# Squares that vanish on the high-spin state: the three half-filled orbitals of NaGe at 2.46 Å, taken as a quartet

NaGe, with its nuclei 2.46 Å apart along z. We keep 3 electrons in 3 localized ROHF/def2-SVP orbitals of the quartet, and freeze the other 40. Half filled in the mean field: 1 = px(Ge), 2 = py(Ge), 3 = pz(Ge).

H = Σ h_pq E_pq + ½ Σ (pq|rs) (E_pq E_rs − δ_qr E_ps), where E_pq = a†_p↑ a_q↑ + a†_p↓ a_q↓. It is defined by these rounded integrals, in millihartree, with h_pq = h_qp and (pq|rs) = (qp|rs) = (rs|pq). Any others are zero.
h11 = −766, h22 = −766, h33 = −780
(11|11) = 318, (11|22) = 283, (11|33) = 281, (22|22) = 318, (22|33) = 281, (33|33) = 314
(12|12) = 18, (13|13) = 19, (23|23) = 19

Proved bounds are rounded outwards. Means, estimates and other approximate numbers below are rounded one at a time, so a list of them can miss its exact total in the last digit, and one that shows as zero may just be small.

The determinant |↑↑↑⟩, with every spin up, is the only one with its spin, so it is an exact eigenstate. Its energy is E₀ = −766 − 766 − 780 + 283 + 281 + 281 − 18 − 19 − 19 = −1523. Is it the lowest state of 3 electrons, and by how much? The aim is to decide that by writing H − E₀ as a sum of squares |A|² = A†A with nothing left over.

Diagonalizing in floating point finds no lower state, so try to prove that there is none.

## Which squares can appear

The squares must add up to zero in this state, so each A must annihilate it. Write E12 for E_pq with p = 1 and q = 2, n1 = E11 and T12 = E12 + E21. The state has no singlet pair to remove and no room to add one, so P_pp = a_p↓ a_p↑ and P_pq = a_q↓ a_p↑ + a_p↓ a_q↑ annihilate it, and so do their adjoints. No electron can move either, so E_pq − δ_pq annihilates it too. Operators that remove a triplet pair don't, so the repulsion of triplet pairs has to be disposed of in some other way. Between the pairs pq and rs it is (pr|qs) − (ps|qr), with the lower triangle
12: 265
13: 0, 262
23: 0, 0, 262

## Cancelling the triplet repulsion

Each electron has two partners, so for any symmetric matrix λ we may subtract λ(1) + λ(2) from the repulsion of every pair if we add 2 λ to h. With three orbitals, λ has just as many elements as the triplet matrix, and cancels it exactly. The diagonal needs λ_pp + λ_qq = (pp|qq) − (pq|pq), and the rest λ_pq = (pq|rr) − (pr|rq), where r is the third orbital:
λ11 = 132.5, λ22 = 132.5, λ33 = 129.5

What remains is H − E₀ = Σ M_xy P_x†P_y + f. Between the pairs pq and rs, M is half of (pr|qs) + (ps|qr) for the shifted repulsion:
P11: 53
P22: 18, 53
P33: 19, 19, 55
P12: 0, 0, 0, 18
P13: 0, 0, 0, 0, 19
P23: 0, 0, 0, 0, 0, 19
The one-electron part f vanishes in the high-spin state. With its highest level taken as zero, it is
f = 20 − 20 n3

## Paying for the one-electron part

Let N_s = Σ |P_pp|² + ½ Σ_{p<q} |P_pq|² count the singlet pairs. It equals (3.75 − S(S + 1))/2 for total spin S, and so does the same sum for the adjoints. Call the margin of a matrix the largest γ for which its quadratic form is still a sum of squares after subtracting γ N_s. It is the lowest eigenvalue between normalized pairs, which we round down and check exactly. M has the margin 34.9, but f favours pairing the electrons in its lowest eigenvectors, and has to be paid for first.

The squares of the adjoints supply one-electron terms. For different p, q and r,
P_pp P_pp† − P_pp† P_pp = 1 − n_p
P_pq P_pq† − P_pq† P_pq = 2 − n_p − n_q
P_pq P_pp† − P_pp† P_pq = −E_pq
P_rq P_rp† − P_rp† P_rq = −E_pq
So look for a symmetric Q with Σ Q_xy (P_y P_x† − P_x† P_y) = f, up to a multiple of the fixed number of electrons. Then what remains is Σ Q_xy P_y P_x† + Σ (M − Q)_xy P_x†P_y. The simplest solution pays for each level with its own P_pp, and for each hop with the P_pp of the lower of its two orbitals:
Q(P33, P33) = 20
Q has the margin 0 and M − Q has 20.6, so H − E₀ ≥ 20.6 N_s.

There are more unknowns than equations, so the other pairs can share the load. A numerical search for the largest total margin reaches about 29.4 (computed, not proved), and its rounded Q is
Q(P11, P11) = 6, Q(P22, P22) = 6, Q(P33, P33) = 22, Q(P13, P13) = 4, Q(P23, P23) = 4, Q(P11, P22) = 6, Q(P11, P33) = 11, Q(P22, P33) = 11
Q has the margin 0 and M − Q has 28.7, so H − E₀ ≥ 28.7 N_s.

## Result

So it is proved that the multiplet with S = 3/2 is the only ground state of this Hamiltonian, as Hund's first rule would suggest, with the energy −1523 exactly, and that every other spin lies above it by at least the amount in the table. Only these orbitals take part, and they were optimized for one spin, so this doesn't settle the molecule's own spin.
The last column comes from diagonalizing in floating point, and isn't part of the proof.

| S | N_s | lower bound on its energy minus E₀ | computed |
| --- | --- | --- | --- |
| 1/2 | 1.5 | 43.05 | 46.0 |

# The same method for the three half-filled orbitals of NaGe at 3.65 Å, taken as a quartet

NaGe, with its nuclei 3.65 Å apart along z. We keep 3 electrons in 3 localized ROHF/def2-SVP orbitals of the quartet, and freeze the other 40. Half filled in the mean field: 1 = px(Ge), 2 = py(Ge), 3 = σ(Na–Ge).

H = Σ h_pq E_pq + ½ Σ (pq|rs) (E_pq E_rs − δ_qr E_ps), where E_pq = a†_p↑ a_q↑ + a†_p↓ a_q↓. It is defined by these rounded integrals, in millihartree, with h_pq = h_qp and (pq|rs) = (qp|rs) = (rs|pq). Any others are zero.
h11 = −712, h22 = −712, h33 = −640
(11|11) = 328, (11|22) = 291, (11|33) = 227, (22|22) = 328, (22|33) = 227, (33|33) = 235
(12|12) = 18, (13|13) = 12, (23|23) = 12

The determinant |↑↑↑⟩, with every spin up, is the only one with its spin, so it is an exact eigenstate. Its energy is E₀ = −712 − 712 − 640 + 291 + 227 + 227 − 18 − 12 − 12 = −1361. Is it the lowest state of 3 electrons, and by how much? The aim is to decide that by writing H − E₀ as a sum of squares |A|² = A†A with nothing left over.

Diagonalizing in floating point finds no lower state, so try to prove that there is none.

## Which squares can appear

The state has no singlet pair to remove and no room to add one, so P_pp = a_p↓ a_p↑ and P_pq = a_q↓ a_p↑ + a_p↓ a_q↑ annihilate it, and so do their adjoints. Operators that remove a triplet pair don't, so the repulsion of triplet pairs has to be disposed of in some other way. Between the pairs pq and rs it is (pr|qs) − (ps|qr), with the lower triangle
12: 273
13: 0, 215
23: 0, 0, 215

## Cancelling the triplet repulsion

Each electron has two partners, so for any symmetric matrix λ we may subtract λ(1) + λ(2) from the repulsion of every pair if we add 2 λ to h. The diagonal needs λ_pp + λ_qq = (pp|qq) − (pq|pq), and the rest λ_pq = (pq|rr) − (pr|rq), where r is the third orbital:
λ11 = 136.5, λ22 = 136.5, λ33 = 78.5

What remains is H − E₀ = Σ M_xy P_x†P_y + f. Between the pairs pq and rs, M is half of (pr|qs) + (ps|qr) for the shifted repulsion:
P11: 55
P22: 18, 55
P33: 12, 12, 78
P12: 0, 0, 0, 18
P13: 0, 0, 0, 0, 12
P23: 0, 0, 0, 0, 0, 12
The one-electron part f vanishes in the high-spin state. With its highest level taken as zero, it is
f = 44 − 44 n3

## Paying for the one-electron part

Let N_s = Σ |P_pp|² + ½ Σ_{p<q} |P_pq|² count the singlet pairs. It equals (3.75 − S(S + 1))/2 for total spin S, and so does the same sum for the adjoints. M has the margin 24, but f favours pairing the electrons in its lowest eigenvectors, and has to be paid for first.

The simplest solution pays for each level with its own P_pp, and for each hop with the P_pp of the lower of its two orbitals:
Q(P33, P33) = 44
Q has the margin 0 and M − Q has 24, so H − E₀ ≥ 24 N_s.

A numerical search for the largest total margin reaches about 24.0 (computed, not proved), and its rounded Q gains nothing over the simplest solution, so we keep the simplest one.

## Result

So it is proved that the multiplet with S = 3/2 is the only ground state of this Hamiltonian, as Hund's first rule would suggest, with the energy −1361 exactly, and that every other spin lies above it by at least the amount in the table. Only these orbitals take part, and they were optimized for one spin, so this doesn't settle the molecule's own spin.
The last column comes from diagonalizing in floating point, and isn't part of the proof.

| S | N_s | lower bound on its energy minus E₀ | computed |
| --- | --- | --- | --- |
| 1/2 | 1.5 | 36 | 36.0 |

# The same method for the three half-filled orbitals of NaGe at 5.05 Å, taken as a quartet

NaGe, with its nuclei 5.05 Å apart along z. We keep 3 electrons in 3 localized ROHF/def2-SVP orbitals of the quartet, and freeze the other 40. Half filled in the mean field: 1 = px(Ge), 2 = py(Ge), 3 = s(Na).

H = Σ h_pq E_pq + ½ Σ (pq|rs) (E_pq E_rs − δ_qr E_ps), where E_pq = a†_p↑ a_q↑ + a†_p↓ a_q↓. It is defined by these rounded integrals, in millihartree, with h_pq = h_qp and (pq|rs) = (qp|rs) = (rs|pq). Any others are zero.
h11 = −676, h22 = −676, h33 = −411
(11|11) = 344, (11|22) = 305, (11|33) = 114, (22|22) = 344, (22|33) = 114, (33|33) = 206
(12|12) = 20, (13|13) = 1, (23|23) = 1

The determinant |↑↑↑⟩, with every spin up, is the only one with its spin, so it is an exact eigenstate. Its energy is E₀ = −676 − 676 − 411 + 305 + 114 + 114 − 20 − 1 − 1 = −1252. Is it the lowest state of 3 electrons, and by how much? The aim is to decide that by writing H − E₀ as a sum of squares |A|² = A†A with nothing left over.

Diagonalizing in floating point finds no lower state, so try to prove that there is none.

## Which squares can appear

The state has no singlet pair to remove and no room to add one, so P_pp = a_p↓ a_p↑ and P_pq = a_q↓ a_p↑ + a_p↓ a_q↑ annihilate it, and so do their adjoints. Operators that remove a triplet pair don't, so the repulsion of triplet pairs has to be disposed of in some other way. Between the pairs pq and rs it is (pr|qs) − (ps|qr), with the lower triangle
12: 285
13: 0, 113
23: 0, 0, 113

## Cancelling the triplet repulsion

Each electron has two partners, so for any symmetric matrix λ we may subtract λ(1) + λ(2) from the repulsion of every pair if we add 2 λ to h. The diagonal needs λ_pp + λ_qq = (pp|qq) − (pq|pq), and the rest λ_pq = (pq|rr) − (pr|rq), where r is the third orbital:
λ11 = 142.5, λ22 = 142.5, λ33 = −29.5

What remains is H − E₀ = Σ M_xy P_x†P_y + f. Between the pairs pq and rs, M is half of (pr|qs) + (ps|qr) for the shifted repulsion:
P11: 59
P22: 20, 59
P33: 1, 1, 265
P12: 0, 0, 0, 20
P13: 0, 0, 0, 0, 1
P23: 0, 0, 0, 0, 0, 1
The one-electron part f vanishes in the high-spin state. With its highest level taken as zero, it is
f = 79 − 79 n3

## Paying for the one-electron part

Let N_s = Σ |P_pp|² + ½ Σ_{p<q} |P_pq|² count the singlet pairs. It equals (3.75 − S(S + 1))/2 for total spin S, and so does the same sum for the adjoints. M has the margin 2, but f favours pairing the electrons in its lowest eigenvectors, and has to be paid for first.

The simplest solution pays for each level with its own P_pp, and for each hop with the P_pp of the lower of its two orbitals:
Q(P33, P33) = 79
Q has the margin 0 and M − Q has 2, so H − E₀ ≥ 2 N_s.

A numerical search for the largest total margin reaches about 2.0 (computed, not proved), and its rounded Q gains nothing over the simplest solution, so we keep the simplest one.

## Result

So it is proved that the multiplet with S = 3/2 is the only ground state of this Hamiltonian, as Hund's first rule would suggest, with the energy −1252 exactly, and that every other spin lies above it by at least the amount in the table. Only these orbitals take part, and they were optimized for one spin, so this doesn't settle the molecule's own spin.
The last column comes from diagonalizing in floating point, and isn't part of the proof.

| S | N_s | lower bound on its energy minus E₀ | computed |
| --- | --- | --- | --- |
| 1/2 | 1.5 | 3 | 3.0 |

# The same method for the three half-filled orbitals of LiSe²⁺ at 2.03 Å, taken as a quartet

LiSe²⁺, with its nuclei 2.03 Å apart along z. We keep 3 electrons in 3 localized ROHF/def2-TZVP orbitals of the quartet, and freeze the other 32. Half filled in the mean field: 1 = pz(Se), 2 = px(Se), 3 = py(Se).

H = Σ h_pq E_pq + ½ Σ (pq|rs) (E_pq E_rs − δ_qr E_ps), where E_pq = a†_p↑ a_q↑ + a†_p↓ a_q↓. It is defined by these rounded integrals, in millihartree, with h_pq = h_qp and (pq|rs) = (qp|rs) = (rs|pq). Any others are zero.
h11 = −1834, h22 = −1798, h33 = −1798
(11|11) = 474, (11|22) = 414, (11|33) = 414, (22|22) = 466, (22|33) = 412, (33|33) = 466
(12|12) = 29, (13|13) = 29, (23|23) = 27

The determinant |↑↑↑⟩, with every spin up, is the only one with its spin, so it is an exact eigenstate. Its energy is E₀ = −1834 − 1798 − 1798 + 414 + 414 + 412 − 29 − 29 − 27 = −4275. Is it the lowest state of 3 electrons, and by how much? The aim is to decide that by writing H − E₀ as a sum of squares |A|² = A†A with nothing left over.

Diagonalizing in floating point finds no lower state, so try to prove that there is none.

## Which squares can appear

The state has no singlet pair to remove and no room to add one, so P_pp = a_p↓ a_p↑ and P_pq = a_q↓ a_p↑ + a_p↓ a_q↑ annihilate it, and so do their adjoints. Operators that remove a triplet pair don't, so the repulsion of triplet pairs has to be disposed of in some other way. Between the pairs pq and rs it is (pr|qs) − (ps|qr), with the lower triangle
12: 385
13: 0, 385
23: 0, 0, 385

## Cancelling the triplet repulsion

Each electron has two partners, so for any symmetric matrix λ we may subtract λ(1) + λ(2) from the repulsion of every pair if we add 2 λ to h. The diagonal needs λ_pp + λ_qq = (pp|qq) − (pq|pq), and the rest λ_pq = (pq|rr) − (pr|rq), where r is the third orbital:
λ11 = 192.5, λ22 = 192.5, λ33 = 192.5

What remains is H − E₀ = Σ M_xy P_x†P_y + f. Between the pairs pq and rs, M is half of (pr|qs) + (ps|qr) for the shifted repulsion:
P11: 89
P22: 29, 81
P33: 29, 27, 81
P12: 0, 0, 0, 29
P13: 0, 0, 0, 0, 29
P23: 0, 0, 0, 0, 0, 27
The one-electron part f vanishes in the high-spin state. With its highest level taken as zero, it is
f = 36 − 36 n1

## Paying for the one-electron part

Let N_s = Σ |P_pp|² + ½ Σ_{p<q} |P_pq|² count the singlet pairs. It equals (3.75 − S(S + 1))/2 for total spin S, and so does the same sum for the adjoints. M has the margin 54, but f favours pairing the electrons in its lowest eigenvectors, and has to be paid for first.

The simplest solution pays for each level with its own P_pp, and for each hop with the P_pp of the lower of its two orbitals:
Q(P11, P11) = 36
Q has the margin 0 and M − Q has 31.1, so H − E₀ ≥ 31.1 N_s.

A numerical search for the largest total margin reaches about 45.5 (computed, not proved), and its rounded Q is
Q(P11, P11) = 38, Q(P22, P22) = 8, Q(P33, P33) = 8, Q(P12, P12) = 6, Q(P13, P13) = 6, Q(P11, P22) = 18, Q(P11, P33) = 18, Q(P22, P33) = 8
Q has the margin −0.8 and M − Q has 45.7, so H − E₀ ≥ 44.9 N_s.

## Result

So it is proved that the multiplet with S = 3/2 is the only ground state of this Hamiltonian, as Hund's first rule would suggest, with the energy −4275 exactly, and that every other spin lies above it by at least the amount in the table. Only these orbitals take part, and they were optimized for one spin, so this doesn't settle the molecule's own spin.
The last column comes from diagonalizing in floating point, and isn't part of the proof.

| S | N_s | lower bound on its energy minus E₀ | computed |
| --- | --- | --- | --- |
| 1/2 | 1.5 | 67.35 | 70.6 |

# The same method for the two half-filled orbitals of the triplet [CH]NC=O with its N–C1–H5 angle at 105°

The triplet C₂H₃NO (SMILES [CH]NC=O, with its heavy atoms numbered from the left), with its N–C1–H5 angle set to 105°. Bond lengths in Å: C1–H5 1.07. We keep 2 electrons in 2 localized ROHF/6-31G orbitals of the triplet, and freeze the other 28. Half filled in the mean field: 1 = sp(C1), 2 = p(C1).

H = Σ h_pq E_pq + ½ Σ (pq|rs) (E_pq E_rs − δ_qr E_ps), where E_pq = a†_p↑ a_q↑ + a†_p↓ a_q↓. It is defined by these rounded integrals, in millihartree, with h_pq = h_qp and (pq|rs) = (qp|rs) = (rs|pq). Any others are zero.
h11 = −990, h22 = −787
(11|11) = 632, (11|22) = 492, (22|22) = 508
(12|12) = 50

The determinant |↑↑⟩, with every spin up, is the only one with its spin, so it is an exact eigenstate. Its energy is E₀ = −990 − 787 + 492 − 50 = −1335. Is it the lowest state of 2 electrons, and by how much? The aim is to decide that by writing H − E₀ as a sum of squares |A|² = A†A with nothing left over.

Let E be the lowest energy. Diagonalizing in floating point puts it below E₀, so first prove that.

## A trial state

H is small enough to diagonalize numerically, so we use the ground state and its energy to choose a short trial state, allowing up to seven configurations and 26 determinants in all. For an upper bound, mix these configurations, where |20⟩ means a†_1↑ a†_1↓ acting on the vacuum, and so on:
φ1 = |20⟩
φ2 = |02⟩
The determinant |20⟩ has the energy −2·990 + 632 = −1348. By the Slater–Condon rules, the lower triangle of ⟨φi|H + 1348|φj⟩ is
φ1: 0
φ2: 50, 282
Take ψ = 20 φ1 − 3 φ2. Then ⟨ψ|H + 1348|ψ⟩ = −3462 and ⟨ψ|ψ⟩ = 409, so E ≤ −1348 − 3462/409 ≤ −1356.4.

That is at least 21.4 below E₀, so the high-spin state isn't the ground state, and something must be left over. The same squares will then bound how much lower the other spins can be.

## Which squares can appear

The state has no singlet pair to remove and no room to add one, so P_pp = a_p↓ a_p↑ and P_pq = a_q↓ a_p↑ + a_p↓ a_q↑ annihilate it, and so do their adjoints. Operators that remove a triplet pair don't, so the repulsion of triplet pairs has to be disposed of in some other way. Between the pairs pq and rs it is (pr|qs) − (ps|qr), with the lower triangle
12: 442

## Cancelling the triplet repulsion

Each electron has one partner, so for any symmetric matrix λ we may subtract λ(1) + λ(2) from the repulsion of every pair if we add λ to h. With one triplet pair, half its repulsion on the diagonal of λ cancels it:
λ11 = 221, λ22 = 221

What remains is H − E₀ = Σ M_xy P_x†P_y + f. Between the pairs pq and rs, M is half of (pr|qs) + (ps|qr) for the shifted repulsion:
P11: 190
P22: 50, 66
P12: 0, 0, 50
The one-electron part f vanishes in the high-spin state. With its highest level taken as zero, it is
f = 203 − 203 n1

## Paying for the one-electron part

Let N_s = Σ |P_pp|² + ½ Σ_{p<q} |P_pq|² count the singlet pairs. It equals (2 − S(S + 1))/2 for total spin S, and so does the same sum for the adjoints. M has the margin 48.3, but f favours pairing the electrons in its lowest eigenvectors, and has to be paid for first.

The simplest solution pays for each level with its own P_pp, and for each hop with the P_pp of the lower of its two orbitals:
Q(P11, P11) = 203
Q has the margin 0 and M − Q has −37.3, so H − E₀ ≥ −37.3 N_s.

A numerical search for the largest total margin reaches about −21.6 (computed, not proved), and its rounded Q is
Q(P11, P11) = 209, Q(P22, P22) = 6, Q(P11, P22) = 36
Q has the margin −0.2 and M − Q has −21.5, so H − E₀ ≥ −21.7 N_s.

## Result

So it is proved that the ground state of this Hamiltonian lies between 21.4 and 21.7 below the high-spin state, and that each spin obeys the bound in the table.
The last column comes from diagonalizing in floating point, and isn't part of the proof.

| S | N_s | lower bound on its energy minus E₀ | computed |
| --- | --- | --- | --- |
| 0 | 1 | −21.7 | −21.6 |

# The same method for the three half-filled orbitals of Fe(CO)Cl₂⁻ with its Fe–C bond stretched to 2.95 Å, taken as a quartet

Fe(CO)Cl₂⁻, trigonal planar at the metal, with its Fe–C bond stretched from 1.84 to 2.95 Å. It lies in the yz plane. Bond lengths in Å: C–O 1.15. We keep 3 electrons in 3 localized ROHF/def2-SVP orbitals of the quartet, and freeze the other 72. Half filled in the mean field: 1 = dxz(Fe), 2 = dxy(Fe), 3 = d′(Fe).

H = Σ h_pq E_pq + ½ Σ (pq|rs) (E_pq E_rs − δ_qr E_ps), where E_pq = a†_p↑ a_q↑ + a†_p↓ a_q↓. It is defined by these rounded integrals, in millihartree, with h_pq = h_qp and (pq|rs) = (qp|rs) = (rs|pq). Any others are zero.
h11 = −1812, h22 = −1800, h33 = −1775
(11|11) = 877, (11|22) = 812, (11|33) = 802, (22|22) = 882, (22|33) = 797, (33|33) = 851
(12|12) = 34, (13|13) = 32, (23|23) = 34

The determinant |↑↑↑⟩, with every spin up, is the only one with its spin, so it is an exact eigenstate. Its energy is E₀ = −1812 − 1800 − 1775 + 812 + 802 + 797 − 34 − 32 − 34 = −3076. Is it the lowest state of 3 electrons, and by how much? The aim is to decide that by writing H − E₀ as a sum of squares |A|² = A†A with nothing left over.

Diagonalizing in floating point finds no lower state, so try to prove that there is none.

## Which squares can appear

The state has no singlet pair to remove and no room to add one, so P_pp = a_p↓ a_p↑ and P_pq = a_q↓ a_p↑ + a_p↓ a_q↑ annihilate it, and so do their adjoints. Operators that remove a triplet pair don't, so the repulsion of triplet pairs has to be disposed of in some other way. Between the pairs pq and rs it is (pr|qs) − (ps|qr), with the lower triangle
12: 778
13: 0, 770
23: 0, 0, 763

## Cancelling the triplet repulsion

Each electron has two partners, so for any symmetric matrix λ we may subtract λ(1) + λ(2) from the repulsion of every pair if we add 2 λ to h. The diagonal needs λ_pp + λ_qq = (pp|qq) − (pq|pq), and the rest λ_pq = (pq|rr) − (pr|rq), where r is the third orbital:
λ11 = 392.5, λ22 = 385.5, λ33 = 377.5

What remains is H − E₀ = Σ M_xy P_x†P_y + f. Between the pairs pq and rs, M is half of (pr|qs) + (ps|qr) for the shifted repulsion:
P11: 92
P22: 34, 111
P33: 32, 34, 96
P12: 0, 0, 0, 34
P13: 0, 0, 0, 0, 32
P23: 0, 0, 0, 0, 0, 34
The one-electron part f vanishes in the high-spin state. With its highest level taken as zero, it is
f = 16 − 7 n1 − 9 n2

## Paying for the one-electron part

Let N_s = Σ |P_pp|² + ½ Σ_{p<q} |P_pq|² count the singlet pairs. It equals (3.75 − S(S + 1))/2 for total spin S, and so does the same sum for the adjoints. M has the margin 61.7, but f favours pairing the electrons in its lowest eigenvectors, and has to be paid for first.

The simplest solution pays for each level with its own P_pp, and for each hop with the P_pp of the lower of its two orbitals:
Q(P11, P11) = 7, Q(P22, P22) = 9
Q has the margin 0 and M − Q has 56.5, so H − E₀ ≥ 56.5 N_s.

A numerical search for the largest total margin reaches about 61.4 (computed, not proved), and its rounded Q is
Q(P11, P11) = 10, Q(P22, P22) = 13, Q(P33, P33) = 6, Q(P12, P12) = 3, Q(P13, P13) = 1, Q(P11, P22) = 11, Q(P11, P33) = 7, Q(P22, P33) = 8
Q has the margin 0 and M − Q has 60.6, so H − E₀ ≥ 60.6 N_s.

## Result

So it is proved that the multiplet with S = 3/2 is the only ground state of this Hamiltonian, as Hund's first rule would suggest, with the energy −3076 exactly, and that every other spin lies above it by at least the amount in the table. Only these orbitals take part, and they were optimized for one spin, so this doesn't settle the molecule's own spin.
The last column comes from diagonalizing in floating point, and isn't part of the proof.

| S | N_s | lower bound on its energy minus E₀ | computed |
| --- | --- | --- | --- |
| 1/2 | 1.5 | 90.9 | 94.8 |